Bound states of a network with six attractive vertices and one lead

The wires are AB, AC, AG, BE, CD, EF, EH, FG, FH of length 1. A half-infinite lead starts at C. A continuous ψ has the energy ∫ψ′² + Σαψ(vertex)², with α = −2 at B, C, E, F, G and H; α = 0 at A and D. Count the levels λ = −κ² below the continuum, and bound them.

Bounds on λ and κ are rounded outwards (lower ones down, upper ones up), and for the supersolution κ coth κℓ is rounded down and κ/sinh κℓ up. Percentages and factors come from the printed bounds, and are rounded up.

For given vertex values, named after the vertices, the least energy is approached with ψ linear on the wires and nearly constant on the leads:

3A² + D² + E² + F² − 2AB − 2AC − 2AG − 2BE − 2CD − 2EF − 2EH − 2FG − 2FH
= (D − C)² − (C + A)² + 4(A − B/4 − G/4)² − (1/4)(B + 4E + G)² + 5(E − F/5 + G/5 − H/5)² + (4/5)(F − G − 3H/2)² − (G + H)² − H².

With four negative squares, there are exactly four negative levels.

Cutting every wire at its midpoint lowers all levels, and forcing ψ = 0 at a vertex's neighbours raises the lowest. Either way, each attractive vertex is left at the centre of a star, whose κ solves one equation.

vertex | cut star | pinned star
B, G, H | κ[2 tanh(κ/2)] = 2, κ ≤ 1.544 | unbound: Σ1/ℓ = 2 ≥ 2
C | κ[1 + 2 tanh(κ/2)] = 2, κ ≤ 1.028 | unbound: Σ1/ℓ = 2 ≥ 2
E, F | κ[3 tanh(κ/2)] = 2, κ ≤ 1.223 | unbound: Σ1/ℓ = 3 ≥ 2

So λ₁ ≥ −2.39. No pinned star binds, though the network does.

For given vertex values, the least energy plus κ²∫ψ² is a quadratic form. Its matrix Q has the diagonal α + κ×(leads) + Σκ coth κℓ and the off-diagonals −κ/sinh κℓ. At κ = 1.33, (κ coth κℓ, κ/sinh κℓ) is (1.530, 0.757) for ℓ = 1. Rounded down and applied to (13, 35, 6, 3, 36, 36, 35, 52), Q gives

A: 4.590×13 − 0.757×(35 + 6 + 35) = 2.138
B: 1.060×35 − 0.757×(13 + 36) = 0.007
C: 2.390×6 − 0.757×(13 + 3) = 2.228
D: 1.530×3 − 0.757×6 = 0.048
E: 2.590×36 − 0.757×(35 + 36 + 52) = 0.129
F: 2.590×36 − 0.757×(36 + 35 + 52) = 0.129
G: 1.060×35 − 0.757×(13 + 36) = 0.007
H: 1.060×52 − 0.757×(36 + 36) = 0.616

Such a positive vector with no negative row (a supersolution) makes Q positive semidefinite, so λ₁ ≥ −1.7689. In general Q has one negative pivot for each level below −κ². Take the pivots from A to H.

At κ = 1.326 they are 4.58, 0.929, 2.24, 1.27, 1.96, 2.29, 0.615, 0.0056, and at 1.325 the negative one is H's −0.0012, so −1.7583 ≤ λ₁ ≤ −1.7556.
At κ = 0.822 they are 3.65, 0.211, 0.805, 0.219, −8.15, 1.75, 0.254, 0.0034, and at 0.821 the negative ones are E's −8.5 and H's −0.0028, so −0.6757 ≤ λ₂ ≤ −0.6740.
At κ = 0.732 they are 3.52, 0.107, 0.305, −1.58, 3.87, 1.30, 0.00062, −0.858, and at 0.731 the negative ones are D's −1.7, G's −0.0019 and H's −0.88, so −0.5359 ≤ λ₃ ≤ −0.5343.
At κ = 0.492 they are 3.24, −0.126, 1.01, 0.165, −21.9, 1.28, −0.485, 0.0041, and at 0.491 the negative ones are B's −0.13, E's −23, G's −0.49 and H's −0.00066, so −0.24207 ≤ λ₄ ≤ −0.24108.

Against those upper bounds, κ² of the deepest cut stars overstates the binding energies by at most 36%, a factor of 3.6, a factor of 4.5 and a factor of 6.3, and the supersolution, with κ set just above the numerical ground state's, overstates the first by at most 0.76%.

With R the inverse of the zero-energy form's matrix, changing one α by −1/Rᵥᵥ makes that form singular, and a level passes through zero.

vertex | α | Rᵥᵥ | the count becomes
A | 0 | 0 | 4 for every α
B | −2 | −2 | 3 for α ≥ −3/2
C | −2 | −1 | 3 for α ≥ −1
D | 0 | 0 | 4 for every α
E | −2 | 0 | 4 for every α
F | −2 | 0 | 4 for every α
G | −2 | −2 | 3 for α ≥ −3/2
H | −2 | −1 | 3 for α ≥ −1